Concavity in a coupling for Rydberg atoms with blockade on a graph of six sites and seven bonds

The bonds ⟨ij⟩ are 1–2, 2–3, 2–4, 3–4, 3–5, 4–5, 5–6. Each atom is 0 or 1 (excited, at energy δ), and bonded atoms are never both excited. Each allowed flip has amplitude −g. Bound the lowest eigenvalue E(δ) over the whole range given, and at its midpoint the ground-state mean O of dH/dδ, which is the number of excited sites.
  (a) g = 1; −3 ≤ δ ≤ −1
  (b) g = 1; −6 ≤ δ ≤ −2
  (c) g = 1 on sites 2, 5 and 2 elsewhere; −7 ≤ δ ≤ −1

Bounds are rounded outwards (lower ones down, upper ones up). Percentages come from the rounded numbers as printed.

(a) No off-diagonal element is positive, so by Perron–Frobenius some ground state is nonnegative and has every symmetry. Up to the site permutations (3 4) and (1 6)(2 5), the amplitudes (with their weights) are ψ₁ on 000000 (1), ψ₂ on 100000 (2), ψ₃ on 010000 (2), ψ₄ on 001000 (2), ψ₅ on 101000 (4), ψ₆ on 100010 (2), ψ₇ on 100001 (1), ψ₈ on 010010 (1), ψ₉ on 101001 (2). The weight w counts the configurations that share an amplitude. H is symmetric for the squared norm Σ wψ², and ⟨H⟩ = Σ wψ(Hψ)/Σ wψ². On the amplitudes, H acts as
  (Hψ)₁ = −2ψ₂ − 2ψ₃ − 2ψ₄
  (Hψ)₂ = −ψ₁ + δψ₂ − 2ψ₅ − ψ₆ − ψ₇
  (Hψ)₃ = −ψ₁ + δψ₃ − ψ₆ − ψ₈
  (Hψ)₄ = −ψ₁ + δψ₄ − 2ψ₅
  (Hψ)₅ = −ψ₂ − ψ₄ + 2δψ₅ − ψ₉
  (Hψ)₆ = −ψ₂ − ψ₃ + 2δψ₆
  (Hψ)₇ = −2ψ₂ + 2δψ₇ − 2ψ₉
  (Hψ)₈ = −2ψ₃ + 2δψ₈
  (Hψ)₉ = −2ψ₅ − ψ₇ + 3δψ₉

For any positive ψ, the lowest level is a weighted average of the entry-by-entry ratios Hψ/ψ, as the overlap of ψ with that nonnegative ground state shows. So the least ratio is a lower bound (Barta). Barta's bound at the two ends:
  at δ = −3, ψ = (4, 11, 2, 6, 18, 4, 33, 1, 58) gives Hψ = (−38, −110, −15, −58, −183, −37, −336, −10, −591) and E ≥ −591/58 ≥ −10.19
  at δ = −1, ψ = (27, 38, 12, 22, 34, 15, 55, 8, 53) gives Hψ = (−144, −203, −62, −117, −181, −80, −292, −40, −282) and E ≥ −203/38 ≥ −5.35
A minimum of linear functions is concave, so in between E lies above the chord through these bounds: E ≥ −2.93 + 2.42δ.

The trial state (2, 4, 1, 2, 5, 1, 9, 0, 12) gives
  E ≤ [−28 − 176 − 6 − 48 − 360 − 10 − 288 − 456 + (32 + 2 + 8 + 200 + 4 + 162 + 864)δ]/(4 + 32 + 2 + 8 + 100 + 2 + 81 + 288) = (−1372 + 1272δ)/517,
so −7.770 ≤ E(−2) ≤ −7.57. The midpoint's ground state is a trial state at both ends, so E(midpoint ± s) ≤ E(midpoint) ± sO. Thus (−5.35 + 7.57) ≤ O ≤ (−7.57 + 10.19), or 2.220 ≤ O ≤ 2.620. Numerically (uncertified) E(−2) ≈ −7.582 and O ≈ 2.467, so the range is 16% of |O|.

(b) Now
  (Hψ)₁ = −2ψ₂ − 2ψ₃ − 2ψ₄
  (Hψ)₂ = −ψ₁ + δψ₂ − 2ψ₅ − ψ₆ − ψ₇
  (Hψ)₃ = −ψ₁ + δψ₃ − ψ₆ − ψ₈
  (Hψ)₄ = −ψ₁ + δψ₄ − 2ψ₅
  (Hψ)₅ = −ψ₂ − ψ₄ + 2δψ₅ − ψ₉
  (Hψ)₆ = −ψ₂ − ψ₃ + 2δψ₆
  (Hψ)₇ = −2ψ₂ + 2δψ₇ − 2ψ₉
  (Hψ)₈ = −2ψ₃ + 2δψ₈
  (Hψ)₉ = −2ψ₅ − ψ₇ + 3δψ₉

Barta's bound at the two ends:
  at δ = −6, ψ = (1, 3, 1, 2, 9, 1, 17, 1, 53) gives Hψ = (−12, −55, −9, −31, −166, −16, −316, −14, −989) and E ≥ −989/53 ≥ −18.67
  at δ = −2, ψ = (8, 16, 3, 9, 20, 6, 35, 2, 47) gives Hψ = (−56, −121, −22, −66, −152, −43, −266, −14, −357) and E ≥ −38/5 = −7.6
The chord gives E ≥ −2.065 + 2.7675δ.

The trial state (0, 1, 0, 1, 3, 0, 6, 0, 13) gives
  E ≤ [−24 − 12 − 180 − 168 − 312 + (2 + 2 + 72 + 72 + 1014)δ]/(2 + 2 + 36 + 36 + 338) = (−696 + 1162δ)/414,
so −13.135 ≤ E(−4) ≤ −12.9. The ends then give (−7.6 + 12.9)/2 ≤ O ≤ (−12.9 + 18.67)/2, or 2.650 ≤ O ≤ 2.885. Numerically E(−4) ≈ −12.924 and O ≈ 2.801, so the range is 8.4% of |O|.

(c) Now
  (Hψ)₁ = −4ψ₂ − 2ψ₃ − 4ψ₄
  (Hψ)₂ = −2ψ₁ + δψ₂ − 4ψ₅ − ψ₆ − 2ψ₇
  (Hψ)₃ = −ψ₁ + δψ₃ − 2ψ₆ − ψ₈
  (Hψ)₄ = −2ψ₁ + δψ₄ − 4ψ₅
  (Hψ)₅ = −2ψ₂ − 2ψ₄ + 2δψ₅ − 2ψ₉
  (Hψ)₆ = −ψ₂ − 2ψ₃ + 2δψ₆
  (Hψ)₇ = −4ψ₂ + 2δψ₇ − 4ψ₉
  (Hψ)₈ = −2ψ₃ + 2δψ₈
  (Hψ)₉ = −4ψ₅ − 2ψ₇ + 3δψ₉

Barta's bound at the two ends:
  at δ = −7, ψ = (2, 6, 1, 3, 11, 1, 21, 1, 41) gives Hψ = (−38, −133, −12, −69, −254, −22, −482, −16, −947) and E ≥ −947/41 ≥ −23.10
  at δ = −1, ψ = (34, 42, 8, 27, 34, 9, 52, 3, 43) gives Hψ = (−292, −359, −63, −231, −292, −76, −444, −22, −369) and E ≥ −146/17 ≥ −8.59
The chord gives E ≥ −6.174 + 2.418δ, with its left end kept and its slope rounded down.

The trial state (2, 4, 0, 2, 5, 1, 9, 0, 12) gives
  E ≤ [−48 − 344 − 96 − 720 − 8 − 576 − 912 + (32 + 8 + 200 + 4 + 162 + 864)δ]/(4 + 32 + 8 + 100 + 2 + 81 + 288) = (−2704 + 1270δ)/515,
so −15.846 ≤ E(−4) ≤ −15.11. The ends then give (−8.59 + 15.11)/3 ≤ O ≤ (−15.11 + 23.1)/3, or 2.173 ≤ O ≤ 2.664. Numerically E(−4) ≈ −15.131 and O ≈ 2.489, so the range is 20% of |O|.